Moment hierarchy for a compass–Heisenberg-type model on the doubly decorated body-centred cubic lattice, K = (1, 1), J = −0.2

Spins 1/2 with Pauli matrices σ = (X, Y, Z) sit on the infinite body-centred cubic lattice with two extra sites in a row on every bond. Its 3D cell has nine sites (A, B1 to B8), and B4(1,0,0) is B4 shifted by (1,0,0) cells. Each cell's twelve bonds form two symmetry classes:
class 1, K₁ = 1: x-bonds A–B1, A–B5, A–B7, A–B8; y-bonds A–B2, A–B3, A–B4, A–B6 (making eight-arm stars)
class 2, K₂ = 1: x-bonds B2–B4(1,0,0), B3–B6(0,−1,0); y-bonds B1–B5(0,0,−1), B7–B8(−1,−1,−1) (making dimers)
H = Σ K σᵞᵢσᵞⱼ + J Σ σᵢ·σⱼ counts each bond once, with J = −0.2. Here γ is the bond's own axis. Bound the ground-state energy per site, e.

Bounds and proved ranges are rounded outwards (lower ends down, upper ends up). Gaps and percentages come from the printed numbers.

Let k₁, k₂ be the means of ⟨σᵞσᵞ⟩ over each class and c₁, c₂ those of ⟨σ·σ⟩ over each class. Then e = (8/9)k₁ + (4/9)k₂ − (8/45)c₁ − (4/45)c₂. A symmetry that permutes the bonds' axes permutes X, Y and Z with them, by a rotation that includes time reversal if the permutation is odd. One bond is diagonal in Bell states, with levels −0.4, −1.2, 0.8, 0.8. Term by term, e ≥ −(4/3) × 1.2 = −1.6000.

Any state bounds e from above. These repeat a unit along the given cell vectors, perhaps with commuting or disjoint gates on top, so that interval arithmetic can evaluate them on the infinite lattice.
optimized unit | repeated by | e ≤
18 unentangled spins | (1,1,2) (1,0,0) (0,1,0) | −0.6666
18 spins with 24 commuting gates exp(−iθSᶻSᶻ), one a bond, in local axes | (1,1,2) (1,0,0) (0,1,0) | −0.8159
one 10-site and one 8-site cluster | (1,1,2) (1,0,0) (0,1,0) | −0.7810
one 10-site and one 8-site cluster joined by two 4-site and two 2-site gates | (1,1,2) (1,0,0) (0,1,0) | −0.8205

The matrix ⟨P†Q⟩ over any list of operators is positive semidefinite in every state. A ground state averaged over symmetries keeps its energy, so entries can be equated under translations and 16 point operations, and many vanish or coincide by spin symmetries and time reversal. Optimizing over the remaining entries, or moments, is a semidefinite program, whose dual certificate is verified in interval arithmetic. Lists are centred on A and B1, with 1 included, and reach is the sum of an operator's sites' distances from the centre, in bonds. For example, with A, B1, B2, B5 as sites 0 to 3, the matrix's real part includes
P \ Q | X₀ | X₁ | X₂ | iZ₀Y₂ | iZ₀Y₃
X₀ | 1 | k₁ | ⟨X₀X₂⟩ | k₁ | ⟨X₀X₂⟩
X₁ | k₁ | 1 | ⟨X₁X₂⟩ | 0 | 0
X₂ | ⟨X₀X₂⟩ | ⟨X₁X₂⟩ | 1 | −⟨Z₀Z₂⟩ | 0
iZ₀Y₂ | k₁ | 0 | −⟨Z₀Z₂⟩ | 1 | ⟨Y₂Y₃⟩
iZ₀Y₃ | ⟨X₀X₂⟩ | 0 | 0 | ⟨Y₂Y₃⟩ | 1

rung | operators added (how many at each centre) | moments | e ≥ | relative gap to −0.8205 | uncertified k₁, k₂, c₁, c₂ | seconds
1 | X, Y, Z to reach 1 (27+9); H's own bond strings to reach 1 (24+6) | 22 | −0.9830 | 20% | −0.59, −0.81, 0.16, 0.84 | <0.1
2 | X, Y, Z to reach 3 (75+75); H's own bond strings to reach 3 (48+30) | 360 | −0.9830 | 20% | −0.59, −0.81, 0.16, 0.84 | 0.1
3 | other Pauli strings on bonds to reach 1 (48+12) | 360 | −0.8872 | 8.1% | −0.51, −0.80, 0.05, 0.78 | 0.2
4 | products of spins two steps apart to reach 2 (324+81) | 1170 | −0.8768 | 6.9% | −0.51, −0.80, −0.02, 0.82 | 1
5 | X, Y, Z to reach 6 (489+543); other Pauli strings on bonds to reach 5 (144+144) | 4089 | −0.8566 | 4.4% | −0.50, −0.77, 0.02, 0.75 | 34
Three-spin products live on connected triples.

Starting from rung 4's −0.8768, each group of operators is either dropped or extended by one shell, and the extensions' gains were used to choose rung 5:
operators | e ≥ if dropped | next reach (how many) | moments | e ≥ if extended
X, Y, Z | −0.8821 | 4 (243+117) | 1413 | −0.8688
H's own bond strings | −0.8769 | 5 (72+72) | 2115 | −0.8768
other Pauli strings on bonds | −0.8810 | 3 (96+60) | 1595 | −0.8708
products of spins two steps apart | −0.8872 | not run | – | –
three-spin products | absent | 2 (756+27) | 1611 | −0.8751
Dropping products of spins two steps apart costs most, 0.0104 or 18% of that rung's gap. Of the extensions that were run, that of X, Y, Z gains most, 0.008 or 14% of that rung's gap. Adding other Pauli strings on bonds gained 0.0958 at first, but only 0.0042 of that is lost by dropping them now.

Rung 5 raises the −1.6000 found by hand to −0.8566, with a separate certificate that isn't printed. So −0.8566 ≤ e ≤ −0.8205, which is 0.1539 to 0.1900 below the unentangled state's −0.6666. Diagonalizing 9 sites with periods (1,0,0) (0,1,0) (0,0,1) gives an uncertified −0.8485. Minimizing and maximizing a mean under rung 4 and e ≤ −0.8205 bounds it too.
symmetry-averaged mean | rung 5, uncertified | best trial state | proved range
k₁ | −0.498 | −0.463 | −0.637 to −0.321
k₂ | −0.773 | −0.759 | −0.930 to −0.508
c₁ | 0.023 | 0.067 | not run
c₂ | 0.745 | 0.668 | ≥ −0.057

At other values of J, rung 4 and a state with commuting gates, its repeating unit and angles chosen afresh for each row, give these bounds, beside the rung's uncertified means:
J | e ≥ | e ≤ | relative gap | k₁ | k₂ | c₁ | c₂
−0.8 | −1.3021 | −1.2555 | 3.7% | −0.17 | −0.66 | 0.74 | 0.95
−0.6 | −1.1048 | −1.0360 | 6.6% | −0.26 | −0.80 | 0.52 | 0.90
−0.4 | −0.9658 | −0.8914 | 8.3% | −0.41 | −0.85 | 0.21 | 0.82
0 | −0.8379 | −0.7691 | 8.9% | −0.57 | −0.75 | −0.57 | −0.75
0.2 | −1.2022 | −1.1167 | 7.7% | −0.53 | −0.78 | −0.95 | −2.42
0.6 | −1.9903 | −1.8514 | 7.5% | −0.48 | −0.82 | −1.02 | −2.45